Stark shift of phosgene at 20 kV/cm

Treat phosgene (SMILES O=C(Cl)Cl) as a rigid rotor with principal axes a, b and c, ignoring nuclear spin. Its calculated dipole (B3LYP/def2-TZVPPD) is 1.23 D along the b axis. With no angular momentum about the field, a state is a function of the field's direction n = (x, y, z) in the frame (a, b, c). In GHz, with its rounded rotational constants, a coupling of 0.5034 per D·kV/cm and L = −i n×∇ on the unit sphere,

H = 7.89 L_x² + 3.42 L_y² + 2.38 L_z² − 12.4y.

Bound its lowest eigenvalue E, and how well 20 kV/cm orients the dipole. All claims are about this model, not about experiment.

Bounds, including derived ones and any figure marked "at least", are rounded outwards (lower ones down, upper ones up). Gaps and percentages come from the printed bounds.

The field term alone gives E ≥ −12.4. To use the kinetic energy, take Barta's bound E ≥ min Hψ/ψ with ψ = exp(k·n). The linear part of this local energy is (10.27k_y − 12.4)y, when k_x = k_z = 0, and the rest is −7.89(n×k)_x² − 3.42(n×k)_y² − 2.38(n×k)_z². Cancelling the linear part, with k ≈ (0, 1.21, 0), proves E ≥ −11.51. The better choice k = (0, 0.7, 0) has

Hψ/ψ ≈ −5.211y − 1.166x² − 3.866z².

Add 3.87(x² + y² + z² − 1), which is zero, and complete the squares:

2.704x² + 3.87(y − 0.6733)² + 0.0039z² − 5.624.

Done in exact fractions, this gives E ≥ −5.63.

From above, k = (0, 0.96, 0) has |⟨n⟩| = coth 2|k| − 1/(2|k|) = 0.523098, with |k| = 0.960000, and energy (0.523098/0.960000)(5.135·0.96² − 12.4·0.96). Hence E ≤ −3.907.

For a convergent ladder, keep the spherical harmonics up to J, and within the rest replace the field term by its minimum, −12.4. That lowers H and leaves only shell J + 1 coupled; higher shells lie above 2.38(J + 2)(J + 3) − 12.4. At J = 0 the coupled levels solve E = −12.4²/[3(−2.13 − E)], the rest of shell 1 lies at −6.60 and −1.09, and the bound is the least of all these.

J | lower | Ritz (upper) | gap/|E| | time
0 | −8.4 | 0 | 211% | 5 ms
1 | −4.25 | −3.67 | 15% | 6 ms
2 | −3.976 | −3.963 | 0.33% | 6 ms
3 | −3.97194 | −3.97180 | 0.0035% | 5 ms
4 | −3.9719075 | −3.9719067 | 2.0×10⁻⁵% | 7 ms
5 | −3.9719074 | −3.9719073 | 2.5×10⁻⁶% | 8 ms

So the exponentials miss E by 42% from below and 1.6% from above, and the ladder passes them at J = 1 and J = 2. Second-order perturbation theory, −(12.4²/10.27)/3 = −4.99, is too low by at least 1.0. Harmonic libration about the field, with quanta 7.683 and 13.99, gives half their sum less 12.4, or −1.564, too high by at least 2.4.

E is concave in the field, and its slope against the relative field is −12.4⟨cos⟩, for the angle between dipole and field. At 19.8 and 20.2 kV/cm it is at least −3.90563 and −4.03851, against at most −3.9719 midway. So (−3.90563 + 3.9719)/0.01 ≤ 12.4⟨cos⟩ ≤ (−3.9719 + 4.03851)/0.01, and for phosgene ⟨cos⟩ lies in [0.5344, 0.5372]. The next eigenvalue of this H, 5.8 above E without a field, lies in [3.875869, 3.875870] by the last row's matrices, which is 7.84777 to 7.84778 above it.

Gaps and ratios use the printed bounds unless stated. Intermediate decimals and uncertified values are each rounded from full precision, but the libration estimate uses the printed ones. The comparisons with E use the table's best bounds, which are tighter than the worked exponentials'.